Testing the largest local energy for a well with exponential walls

(a) A particle on the line has H = −d²/dx² + V with V = 4e^(−2x) − (1/4)e^(−x) + 2e^x + 2e^(2x) (ħ²/2m = 1). E₀ is its lowest energy. Put y = e^(−x) > 0, so that y′ = −y and V = 4y² − y/4 + 2/y + 2/y². Let φ > 0 have −φ′/φ = W, where W = −4y + 4 − 2/y. Prove or refute the claim E₀ ≤ sup Hφ/φ.
(b) As in (a), with V = 4e^(−2x) − (1/4)e^(−x) + 2e^x + 9e^(2x) (which becomes 4y² − y/4 + 2/y + 9/y²) and W = 2y + 3 − 4/y.

Bounds are rounded outwards (lower ones down, upper ones up). Gaps and percentages come from the rounded numbers as printed.

(a) The local energy is U = Hφ/φ = V + W′ − W². Here
  W′ = 4y − 2/y and W² = 16y² − 32y + 32 − 16/y + 4/y²
  U = −12y² + 143y/4 − 32 + 16/y − 2/y²
  y²(44/5 − U) = 12y⁴ − 143y³/4 + 204y²/5 − 16y + 2 = 12(y² − 143y/96 + 7/20)² + (77841/13568)(y − 424/1395)² + 931y²/25440 ≥ 0
so sup U ≤ 44/5 = 8.8. That would bound E₀ if φ were a trial state, but it is not normalizable.

The other half of Barta's inequality, E₀ ≥ inf U, holds for any other W too, and needs no decay. With W = by + a/y, U = (4 − b²)y² − (b + 1/4)y − 2ab + (a + 2)/y + (2 − a²)/y², and inf U is largest near a = 1.41 and b = −1.79. For W = 4/(3y) − 5y/3,
  W′ = 5y/3 + 4/(3y) and W² = 25y²/9 − 40/9 + 16/(9y²)
  U = 11y²/9 + 17y/12 + 40/9 + 10/(3y) + 2/(9y²)
  y²(U − 95/9) = 11y⁴/9 + 17y³/12 − 55y²/9 + 10y/3 + 2/9 = (y − 1)²(11y²/9 + 34y/9 + 2/9) + y³/12 ≥ 0
so E₀ ≥ 95/9 > 10.55. That exceeds 44/5, so the claim is false.

Upper bound. Take ψ = χ = y⁴ e^(−4y), so that ψ′/χ = 4y − 4. Averaging over the normalized χ², ⟨yⁿ⁺¹⟩/⟨yⁿ⟩ = (n + 8)/8, so ⟨1/y²⟩ = 32/21, ⟨1/y⟩ = 8/7, ⟨y⟩ = 1 and ⟨y²⟩ = 9/8. Then
  kinetic = ⟨16y² − 32y + 16⟩ = 18 − 32 + 16 = 2
  potential = ⟨4y² − y/4 + 2/y + 2/y²⟩ = 9/2 − 1/4 + 16/7 + 64/21 = 115/12
and E₀ ≤ 2 + 115/12 = 139/12 < 11.59.

So 10.55 ≤ E₀ ≤ 11.59, a gap of 28% of the zero-point energy (3.76). Numerically (uncertified) E₀ ≈ 11.446. On the same scale the lower bound misses it by 24%, and the upper by 3.8%.

(b) Here
  W′ = −2y − 4/y and W² = 4y² + 12y − 7 − 24/y + 16/y²
  U = −57y/4 + 7 + 22/y − 7/y²
  y²(129/8 − U) = 57y³/4 + 73y²/8 − 22y + 7 = (y − 1/2)²(57y/4 + 271/64) + (1225/64)(y − 39/70)² ≥ 0
so sup U ≤ 129/8 < 16.13. That would bound E₀ if φ were a trial state, but it is not normalizable.

With W = by + a/y, U = (4 − b²)y² − (b + 1/4)y − 2ab + (a + 2)/y + (9 − a²)/y², and inf U is largest near a = 3.00 and b = −1.92. For W = 3/y − 2y,
  W′ = 2y + 3/y and W² = 4y² − 12 + 9/y²
  U = 7y/4 + 12 + 5/y
  y(U − 143/8) = 7y²/4 − 47y/8 + 5 = (7/4)(y − 47/28)² + 31/448 ≥ 0
so E₀ ≥ 143/8 > 17.87. That exceeds 129/8, so the claim is false.

Upper bound. Take ψ = χ = y^(11/2) e^(−4y), so that ψ′/χ = 4y − 11/2. Averaging over the normalized χ², ⟨yⁿ⁺¹⟩/⟨yⁿ⟩ = (n + 11)/8, so ⟨1/y²⟩ = 32/45, ⟨1/y⟩ = 4/5, ⟨y⟩ = 11/8 and ⟨y²⟩ = 33/16. Then
  kinetic = ⟨16y² − 44y + 121/4⟩ = 33 − 121/2 + 121/4 = 11/4
  potential = ⟨4y² − y/4 + 2/y + 9/y²⟩ = 33/4 − 11/32 + 8/5 + 32/5 = 509/32
and E₀ ≤ 11/4 + 509/32 = 597/32 < 18.66.

So 17.87 ≤ E₀ ≤ 18.66, a gap of 15% of the zero-point energy (5.20). Numerically (uncertified) E₀ ≈ 18.493. On the same scale the lower bound misses it by 12%, and the upper by 3.2%.